Zero-point energy of PCl₂ with the exact kinetic energy

In PCl₂, let ρ₁ and ρ₂ be the vectors from the central P to the two Cl atoms, in units of 2.056 Å, and θ the angle between them. Put uᵢ = 1/|ρᵢ|, zᵢ = 1 − uᵢ and d = cos θ + 0.223. With the commonest isotopes and the centre of mass removed, in cm⁻¹,

H = −0.114(∇₁² + ∇₂²) − (0.3588∇₁ + 0.3588∇₂)² + V₁ + V₂ + 0.114(u₁² + u₂²)(122000d² + 47000d³) + W,
Vᵢ = 260000zᵢ² − 341000zᵢ³ + 10000000zᵢ⁶,
W = 69000z₁z₂ − 9100(z₁u₁d + z₂u₂d).

The potential was fitted to B3LYP/def2-TZVPP gradients near equilibrium, except for the sixth powers, which were added to keep each Vᵢ above most of its quadratic term. The rounded numbers define H. Bound the lowest of its levels E₀ ≤ E₁ ≤ … with zero angular momentum and no exchange symmetry imposed. All claims are about this model, not about experiment.

Bounds, including any figure marked "at least", are rounded outwards (lower ones down, upper ones up), and the coefficients of inequalities in the safe direction. Gaps and percentages come from the printed bounds.

Three steps lead to a solvable operator below H. The term with the sum of gradients is the central P atom's kinetic energy, which is nonnegative and is dropped. By Sturm's theorem Vᵢ ≥ 207000zᵢ². And completing squares, 69000z₁z₂ ≥ −34500(z₁² + z₂²) and −9100zᵢuᵢd ≥ −8650zᵢ² − 21000·0.114uᵢ²d².

At zero angular momentum ψ depends only on the lengths ρᵢ and on c = cos θ, and on ρ₁ρ₂ψ each −∇ᵢ² acts as −∂²/∂ρᵢ² + uᵢ²L², with L² = −∂_c(1 − c²)∂_c. What is left therefore separates, since both bonds see the same angular operator L² + 101000d² + 47000d³. Its lowest levels λ are at least 308.84 and 926.19, as found in Legendre polynomials with the potential among high degrees replaced by its minimum.

Each bond is then a Kratzer problem k(−∂²/∂ρ² + λu²) + Dz², with levels D(1 − g/n²) for g = D/k and n = v + ½ + √(g + λ + ¼), v = 0, 1, …. For P–Cl, k = 0.114 and D = 207000 − 34500 − 8650 = 163850, so g ≈ 1437280 and the lowest has n − √g ≈ 0.628902 and an energy of at least 171.76. Adding the two bonds' energies at the same λ, for quanta (v₁, v₂, angular), gives E₀ ≥ 343.52 from (0, 0, 0), E₁ ≥ 483.98 from (0, 0, 1), E₂ ≥ 616.1 from (0, 1, 0) and E₃ ≥ 616.1 from (1, 0, 0) (300 ms).

That bound on E₀ is 258 under the best upper bound below, or 43% of E₀. In the best trial state below (uncertified), the central atom's kinetic energy accounts for 146 of it, the lowered stretching curves for 50 and the cross terms for 44; the other 18 is gained by relaxing the state.

Temple's inequality needs a bound on E₁ above E₀ ≈ 601.3, and 483.98 is below it. Call the separable operator H₀. The levels of H₀ + t(H − H₀) rise with t, so a lower bound at one t holds at all larger t, and for H. If at some t a level's Ritz value is under the known bound on the next, Lehmann's method bounds that level and all lower ones from below. Starting from the separable state (0, 1, 1), with 520 functions (31 s):

t | known | Ritz value of the level beneath, at this t | new bounds
0.26 | E₅ ≥ 756.38 | 748.5 | E₄ ≥ 748.5, E₂ ≥ 740.8
0.76 | E₂ ≥ 740.8 | 732.7 | E₁ ≥ 732.6

Now take ρ₁^1036.2 exp(−1035ρ₁) ρ₂^1036.2 exp(−1035ρ₂) (1 − cos θ)^135(1 + cos θ)^86 times a polynomial in ρ₁, ρ₂ and cos θ. All integrals are rational multiples of its norm (3.9 s). The Ritz energy ε is an upper bound, and with E₁ ≥ 732.6 and the variance σ², Temple's lower bound is ε − σ²/(732.6 − ε), provided that the denominator is positive.

degree | functions | ε | σ² | Temple's bound | gap/E₀
0 | 1 | 622 | 13840 | 496 | 21%
2 | 10 | 603 | 1720 | 589 | 2.3%
4 | 35 | 601.4 | 175.4 | 600.0 | 0.23%
6 | 84 | 601.30 | 14.28 | 601.18 | 0.020%
8 | 165 | 601.2880 | 1.009 | 601.2803 | 0.0013%
10 | 286 | 601.28768 | 0.06672 | 601.28716 | 8.6×10⁻⁵%

So 601.28716 ≤ E₀ ≤ 601.28768 for PCl₂. The harmonic frequencies of this H are 510.19, 494.82 and 200.80, and half their sum, 602.905, is too high by at least 1.6. The best state has ⟨zᵢ⟩ = 0.00186 and ⟨d⟩ = −0.00053, uncertified.

Gaps and ratios use the printed bounds unless stated. Intermediate decimals and uncertified values are each rounded from full precision, but the half sum and the gain from relaxing use the printed ones. The final lower bound is the row of degree 10.